Sturmian bounds for He₅H¹⁰⁺ as a pentagonal pyramid

Nuclei 1–5 (charge 2) are at height z = 0, 1.275 from the z axis, at azimuths 0°, 72°, …, 288°; nucleus 6 (charge 1) is at (0,0,1.2). They are held fixed. An electron in ℝ³, at distances r₁, …, r₆ from them, has H = −½Δ − 2/r₁ − … − 2/r₅ − 1/r₆ in atomic units. We enclose its ground energy E.

Bounds are rounded outwards (lower ones down, upper ones up), and the ratios Mv/v up for E's lower bound and down for its upper one. Gaps and percentages of −E come from the printed bounds.

The point group C₅v makes the sites within {1–5} equivalent. The table gives the distances Rᵢⱼ, the potential of the other charges Zⱼ, and ⟨H⟩ (rounded up) in each nucleus's own 1s orbital. Distances, overlaps and matrices are shown rounded, but used unrounded.
site | to 1 | to 2 | to 3 | to 4 | to 5 | to 6 | Σ Zⱼ/Rᵢⱼ | 1s energy
1 | 0 | 1.50 | 2.43 | 2.43 | 1.50 | 1.75 | 4.89 | −6.85
6 | 1.75 | 1.75 | 1.75 | 1.75 | 1.75 | 0 | 5.71 | −5.73
Site 1 gives E ≤ −6.85, and merging all 11 units of charge gives E ≥ −60.5.

In the inner product of −½Δ + k²/2, k/rᵢ = Σₙ Pᵢₙ/n, where Pᵢₙ projects on the n² Sturmians of shell n about site i (hydrogen orbitals, all with exponent k). So H ≥ −k²/2 exactly when K = Σ ZᵢPᵢₙ/n is at most k (Birman–Schwinger). Past shell N, replacing 1/n by 1/(N+1) raises K and gives a lower bound on E, while replacing it by 0 gives an upper bound. As Σₙ Pᵢₙ = 1, either leaves a finite matrix.

For N = 1, K ≤ 5.5 + ½Σ ZᵢPᵢ₁, and that sum's nonzero eigenvalues are those of Mᵢⱼ = S(Rᵢⱼ)Zⱼ, with the overlap S(R) = (1+kR)e^(−kR). For a positive v, the top one lies between the least and greatest (Mv)ᵢ/vᵢ (Collatz–Wielandt). At k = 6.6, S(1.50) = 0.00055 and the rest are under 0.0005. With v = 1 the greatest ratio is 2.003. So K ≤ 5.5 + 2.003/2 ≤ 6.6, and E ≥ −21.78.
For the upper bound, K ≥ Σ ZᵢPᵢ₁. At k = 2.5, S(1.50) = 0.112, S(1.75) = 0.068 and S(2.43) = 0.016. With v = 1 on {1–5} alone the least ratio is 2.513. So K reaches 2.513 ≥ 2.5, and E ≤ −3.125.

More shells, with k tuned, give these bounds in interval arithmetic. Only functions invariant under C₅v are needed, as the ground state is positive.
N | functions | tail 11/(N+1) | lower | upper | gap/(−E) | time
1 | 2 | 11/2 | −21.2 | −3.1 | 232% | 30 ms
2 | 7 | 11/3 | −12.6 | −4.4 | 105% | 20 ms
3 | 16 | 11/4 | −9.37 | −5.89 | 45% | 10 ms
4 | 30 | 11/5 | −8.29 | −6.99 | 17% | 20 ms
6 | 78 | 11/7 | −7.91 | −7.64 | 3.5% | 30 ms
8 | 162 | 11/9 | −7.84 | −7.73 | 1.4% | 50 ms
12 | 473 | 11/13 | −7.811 | −7.780 | 0.40% | 0.4 s
16 | 1040 | 11/17 | −7.805 | −7.791 | 0.18% | 2.2 s
20 | 1940 | 11/21 | −7.8023 | −7.7947 | 0.098% | 6.8 s
From N = 12 to 20 the gap falls like N^−2.8. The upper bound passes site 1's −6.85 by N = 4. An uncertified Ritz calculation in 339 Gaussians gives −7.7992.

A cut only misprices the weight beyond it. Here, uncertified, are the N = 20 trial state's weights ⟨Pᵢₙ⟩ in percent, the Gaussians' ⟨1/rᵢ⟩ = −∂E/∂Zᵢ, and the same derivative of the N = 2 lower bound.
site | n=1 | 2 | 3 | 4 | 5 | 6 | n>6 | ⟨1/rᵢ⟩ | at N=2
1 | 11.4 | 14.3 | 20.6 | 23.2 | 15.8 | 6.9 | 7.8 | 0.852 | 2.30
6 | 3.1 | 12.9 | 29.8 | 32.4 | 12.9 | 2.7 | 6.2 | 0.729 | 1.64
So ⟨−½Δ⟩ ≈ −7.799 + 10×0.852 + 0.729 ≈ 1.5. Cutting only some sites from 12 shells to 2 drops the lower bound from −7.811 to −11.63 for {1–5} (49% of −E) and −7.982 for {6} (2.2%).

Changing the charge of {6}, at N = 12:
charge | E
0.25 | [−7.289, −7.255]
0.5 | [−7.459, −7.426]
0.75 | [−7.633, −7.600]
1 | [−7.811, −7.780]
1.25 | [−7.997, −7.967]
1.5 | [−8.193, −8.164]
E is concave in it, with slope −⟨1/r₆⟩. So the chords from 1 to 0.25 and 1.5 prove 0.65 ≤ ⟨1/r₆⟩ ≤ 0.826.